Two proposed lower bounds for three attracting masses, 1, 5 and 7

In the 3D continuum (ħ = 1), three particles with masses 1, 5 and 7 have
H = p₁²/2 + p₂²/10 + p₃²/14 − 5/r₁₂ − 2/r₁₃ − 3/r₂₃.
E is the bottom of the spectrum at zero total momentum.
Test these claims.
(a) With reduced masses 5/6, 7/8 and 35/12, no pair can lie below its own ground state, so E ≥ −125/12 − 7/4 − 105/8.
(b) The local energy of exp(−25r₁₂/12 − 7r₁₃/8 − 35r₂₃/8) is at least its value for a large triangle, where the 1/r terms vanish and no cosine exceeds 1: E ≥ (−125/12 − 7/4 − 105/8 − 175/24 − 175/24 − 35/16)/4.

Final and intermediate bounds are rounded outwards (lower ones down, upper ones up), with their coefficients rounded in the safe direction. The gap comes from the printed bounds.

1. A trial state. Any state's mean energy bounds E from above. Put r₁₂ = x + y, r₁₃ = x + z, r₂₃ = y + z, with volume r₁₂r₁₃r₂₃ dx dy dz. For the weight exp(−αx − βy − γz), let Π = αβγ. In units of 1/Π³, the overlap (the integral of 1) is 2(α + β + γ)(αβ + αγ + βγ) − 4Π, and the integral of 1/r₁₂ is 2α²β² + (α + β + γ)Π. By parts, ψ = e^(−F) has ⟨p²⟩ = ⟨∇²F⟩/2. Take ψ = exp(−3r₁₂/2 − r₁₃ − 7r₂₃/2).
ψ² has (α, β, γ) = (5, 10, 9), Π = 450 and overlap 2·24·185 − 4·450 = 7080. 1/r₁₂ gives 2·50² + 10800 = 15800, 1/r₁₃ gives 2·45² + 10800 = 14850 and 1/r₂₃ gives 2·90² + 10800 = 27000.
Then p₁² gives (3/2)·15800 + 14850 = 38550, p₂² gives (3/2)·15800 + (7/2)·27000 = 118200 and p₃² gives 14850 + (7/2)·27000 = 109350. The kinetic energy is (1/2)·38550 + 0.1·118200 + (1/14)·109350 = 272340/7 and the net attraction is 5·15800 + 2·14850 + 3·27000 = 189700.
Multiplying the exponents by λ gives ⟨H⟩ ≤ 5.4952λ² − 26.793λ. At λ ≈ 2.438, E ≤ −26.793²/(4·5.4952) ≤ −32.65.

2. A bound that holds. Each of these momenta is conjugate to its pair's separation, and is squared using p₁ + p₂ + p₃ = 0:
k₁₂ = 7p₁/8 − p₂/8, k₁₂² = 7p₁²/8 + p₂²/8 − 7p₃²/64
k₁₃ = 0.8p₁ − p₃/5, k₁₃² = 0.8p₁² − 0.16p₂² + p₃²/5
k₂₃ = 0.46p₂ − 0.54p₃, k₂₃² = −0.2484p₁² + 0.46p₂² + 0.54p₃²
The kinetic energy is at least 0.451k₁₂² + 0.179k₁₃² + 0.157k₂₃², term by term:
p₁²: (7/8)·0.451 + 0.8·0.179 − 0.2484·0.157 ≤ 1/2
p₂²: (1/8)·0.451 − 0.16·0.179 + 0.46·0.157 ≤ 0.1
p₃²: −(7/64)·0.451 + 0.2·0.179 + 0.54·0.157 ≤ 1/14
As ak² − g/r ≥ −g²/(4a), E ≥ −(25/0.451 + 4/0.179 + 9/0.157)/4 ≥ −33.78.

3. The claims.
(a) comes to −25.30 (rounded down), and is false: the trial state lies at least 7.35 below it. At zero total momentum the pairs' kinetic energies add up to the total only with the weights (mᵢ + mⱼ)/13, which are 6/13, 8/13 and 12/13.
(b) comes to −10.52 (rounded down), and is false: the trial state lies at least 22.13 below it. Those exponents are half the cusp values, so −5/(2r₁₂) − 1/r₁₃ − 3/(2r₂₃) is left over and the local energy has no lower bound.

Result: −33.78 ≤ E ≤ −32.65. The gap is 3.5% of the trial state's total binding, 32.65.